Solvable potentials from below for a quartic single well

A particle on the line has H = −d²/dx² + V with V = 9x⁴ + 9x³ + x/4 (ħ²/2m = 1). E₀ < E₁ < … are its levels. Bound the first levels from below, each by its own solvable potential, and enclose the spacing E₁ − E₀.

Bounds are rounded outwards (lower ones down, upper ones up). Percentages and bounds on E₁ − E₀ come from the rounded numbers as printed.

By the min–max principle, V ≥ V₀ + C everywhere puts each level at least C above the matching level of V₀. The best V₀ can differ for each n.

Level n = 0. The harmonic potential V₀ = 9x²/4 + 9x/4 has levels eₙ = (3/2)(2n + 1) − 9/16. Since
  V − V₀ + 5/6 = 9x⁴ + 9x³ − 9x²/4 − 2x + 5/6 = 9(x + 5/6)²(x − 1/3)² + (1/2)(x + 1/2)² + 1/72 ≥ 0
min–max gives E₀ ≥ 15/16 − 5/6 = 5/48.

Level n = 1. The harmonic potential V₀ = 121x²/16 + 121x/24 has levels eₙ = (11/4)(2n + 1) − 121/144. Since
  V − V₀ + 14/5 = 9x⁴ + 9x³ − 121x²/16 − 115x/24 + 14/5 = 9(x² + x/2 − 11/20)² + (7/80)(x + 19/21)² + 37/6300 ≥ 0
min–max gives E₁ ≥ 1067/144 − 14/5 = 3319/720.

Level n = 2. The harmonic potential V₀ = 9x² + 6x has levels eₙ = 3(2n + 1) − 1. Since
  V − V₀ + 29/8 = 9x⁴ + 9x³ − 9x² − 23x/4 + 29/8 = 9(x + 13/12)²(x − 7/12)² + (1/8)(x − 1/4)² + 53/2304 ≥ 0
min–max gives E₂ ≥ 14 − 29/8 = 83/8.

Upper bounds. The eigenvalues of H on any two-dimensional subspace, its Ritz values, lie above E₀ and E₁ in turn. Take φ = e^(−5(x + 1/3)²/3) and the orthogonal χ = (x + 1/3)φ. Matrix elements are taken as (g, Hh) = ∫(g′h′ + Vgh). Averaging over the normalized φ², x is Gaussian with mean −1/3 and variance 3/20, so ⟨x⟩ = −1/3, ⟨x²⟩ = 47/180, ⟨x³⟩ = −101/540, ⟨x⁴⟩ = 5827/32400, ⟨x⁵⟩ = −3347/19440 and ⟨x⁶⟩ = 224269/1166400. Then
  (φ, Hφ) = ⟨9x⁴ + 9x³ + 100x²/9 + 827x/108 + 100/81⟩ = 5827/3600 − 101/60 + 235/81 − 827/324 + 100/81 = 5467/3600
  (φ, Hχ) = ⟨9x⁵ + 12x⁴ + 127x³/9 + 409x²/36 + 49x/108 − 170/243⟩ = −3347/2160 + 5827/2700 − 12827/4860 + 19223/6480 − 49/324 − 170/243 = 17/200
  (χ, Hχ) = ⟨9x⁶ + 15x⁵ + 163x⁴/9 + 1735x³/108 + 49x²/54 − 2693x/972 + 289/729⟩ = 224269/129600 − 3347/1296 + 949801/291600 − 35047/11664 + 2303/9720 + 2693/2916 + 289/729 = 919/960
  ‖χ‖² = ⟨x² + 2x/3 + 1/9⟩ = 47/180 − 2/9 + 1/9 = 3/20
The Ritz values solve (E − 5467/3600)(E − 919/144) = 289/6000, so E₀ ≤ 14221/3600 − √((1459/600)² + 289/6000) < 1.6 and E₁ ≤ 14221/3600 + √((1459/600)² + 289/6000) < 6.4.

So 0.1 ≤ E₀ ≤ 1.6 and 4.6 ≤ E₁ ≤ 6.4, which gives 3.0 ≤ E₁ − E₀ ≤ 6.3. Numerically (not certified) the levels are 1.32, 6.20 and 13.25, so the lower bounds 0.1, 4.6 and 10.3 miss by 25%, 33% and 60% of the first spacing.